Lower bounds from spin-reflection positivity for a 10-site piece of the square lattice in the attractive Hubbard model

The sites, with one orbital each, lie on a square grid:

 1   2   3
 4   5   6
     7   8   9
        10

The 12 nearest-neighbour bonds are 1–2–3, 4–5–6, 7–8–9, 1–4, 2–5, 3–6, 5–7, 6–8 and 8–10. The Hamiltonian is H = −t Σ hᵢⱼ + U Σ nᵢ↑nᵢ↓, where hᵢⱼ = Σσ (c†ᵢσ cⱼσ + h.c.) hops along a bond. Here t = 1 and U = −1, so energies are in units of t.

E(N) is the lowest energy of this finite lattice model with N electrons. We certify E(10) and its even neighbours.

Bounds are rounded outwards (lower ones down, upper ones up), unless marked ≈. Differences and percentages come from the printed numbers, and errors marked < are rounded up.

Every multiplet of 10 electrons has a state with five of each spin. Its amplitudes form a 252×252 matrix W, indexed by the up and down occupations a and b. H acts as L(W) = TW + WT + D∘W, where T is the one-body operator for five spinless fermions, ∘ multiplies entries and D(a, b) = −a·b. So D is minus a Gram matrix.

Replacing a Hermitian W by |W| can't raise that term and changes no other, so some lowest state has W₀ ⪰ 0 (Lieb). If W ≻ 0 and L(W) ⪰ eW, then E(10) tr(W₀W) = tr(W₀L(W)) ≥ e tr(W₀W). This matrix form of Barta's bound needs only 252×252 factorizations for 63,504 amplitudes. The one-electron levels are ±2.746, ±1.788, ±0.943, ±0.611 and 0 (twice). W = 1 has L(W) = 2T − 5, so the lowest five give e ≈ 2×(−6.088) − 5 = −17.176. The best determinant found gives −14.89164 and a converged Lanczos vector −15.05436. Errors below are measured from the latter, as shares of the correlation energy between the two, 0.16272.

The matrix exp(−βT) is a number-projected BCS state, and multiplying its entries by exp(−gD), a Gutzwiller factor, keeps it positive. With tr W² = 1 and δ = 10⁻⁷ added to the diagonal, the largest e and the Rayleigh quotient bracket E(10) (a dash is below −100):

β | g = 0 | g = 0.05 | g = 0.1 | g = 0.2 | g = 0.3
0.3 | [−16.00, −11.2] | [−16.04, −11.0] | [−16.1, −10.8] | [−16.2, −10.4] | [−16.3, −10.0]
0.5 | [−15.63, −13.1] | [−15.67, −12.9] | [−15.71, −12.8] | [−15.79, −12.4] | [−15.87, −12.0]
0.7 | [−16.3, −14.0] | [−15.46, −13.9] | [−15.49, −13.8] | [−15.57, −13.5] | [−15.65, −13.2]
1.5 | [–, −14.85] | [−35, −14.88] | [−18.0, −14.88] | [−15.23, −14.83] | [−15.31, −14.70]
3 | [–, −14.91] | [−52, −14.974] | [−30, −15.014] | [−24.8, −15.032] | [−22.4, −14.968]
10 | [–, −14.86] | [–, −14.93] | [–, −14.976] | [–, −15.009] | [–, −14.962]

The best lower bound here, at β = 1.5 and g = 0.2, errs by 108%, and the best upper bound, at β = 3 and g = 0.2, by 14%. The latter state's own lower bound is worse than that of W = 1. Lanczos vectors grown from W = 1 needn't be positive, so δ is tuned for their lower bounds.

steps | least eigenvalue of W | δ | E(10) ≥ | error | E(10) ≤ | error
4 | −0.03 | 0.1 | −15.91 | 526% | −13.481 | 967%
8 | −0.009 | 0.1 | −15.39 | 206% | −14.938 | 72%
12 | −0.003 | 0.1 | −15.34 | 176% | −15.0497 | 2.9%
16 | −2×10⁻⁴ | 0.003 | −15.17 | 71% | −15.05423 | 0.080%
24 | −5×10⁻⁶ | 3×10⁻⁴ | −15.0589 | 2.8% | −15.05436 | <0.007%

After 73 Lanczos steps, W's eigenvalues begin 0.686, 0.686, 0.110, 0.110 and 0.070. With δ = 10⁻⁷ it proves −15.05437 ≤ E(10) ≤ −15.05436, in 0.1 s. Other sectors go the same way.

N | size of W | free electrons | E(N) ≥ | E(N) ≤ | E(N) − E(N − 2)
4 | 45 | −9.068 | −9.6430 | −9.6429 | –
6 | 120 | −10.954 | −12.1196 | −12.1195 | [−2.4767, −2.4765]
8 | 210 | −12.176 | −14.0544 | −14.0543 | [−1.9349, −1.9347]
10 | 252 | −12.176 | −15.0544 | −15.0543 | [−1.0001, −0.9999]
12 | 210 | −12.176 | −16.0544 | −16.0543 | [−1.0001, −0.9999]
14 | 120 | −10.954 | −16.1196 | −16.1195 | [−0.0653, −0.0651]

So at N = 10 the next pair costs −0.0002 to 0.0002 more than the last, against 0.000 for free electrons.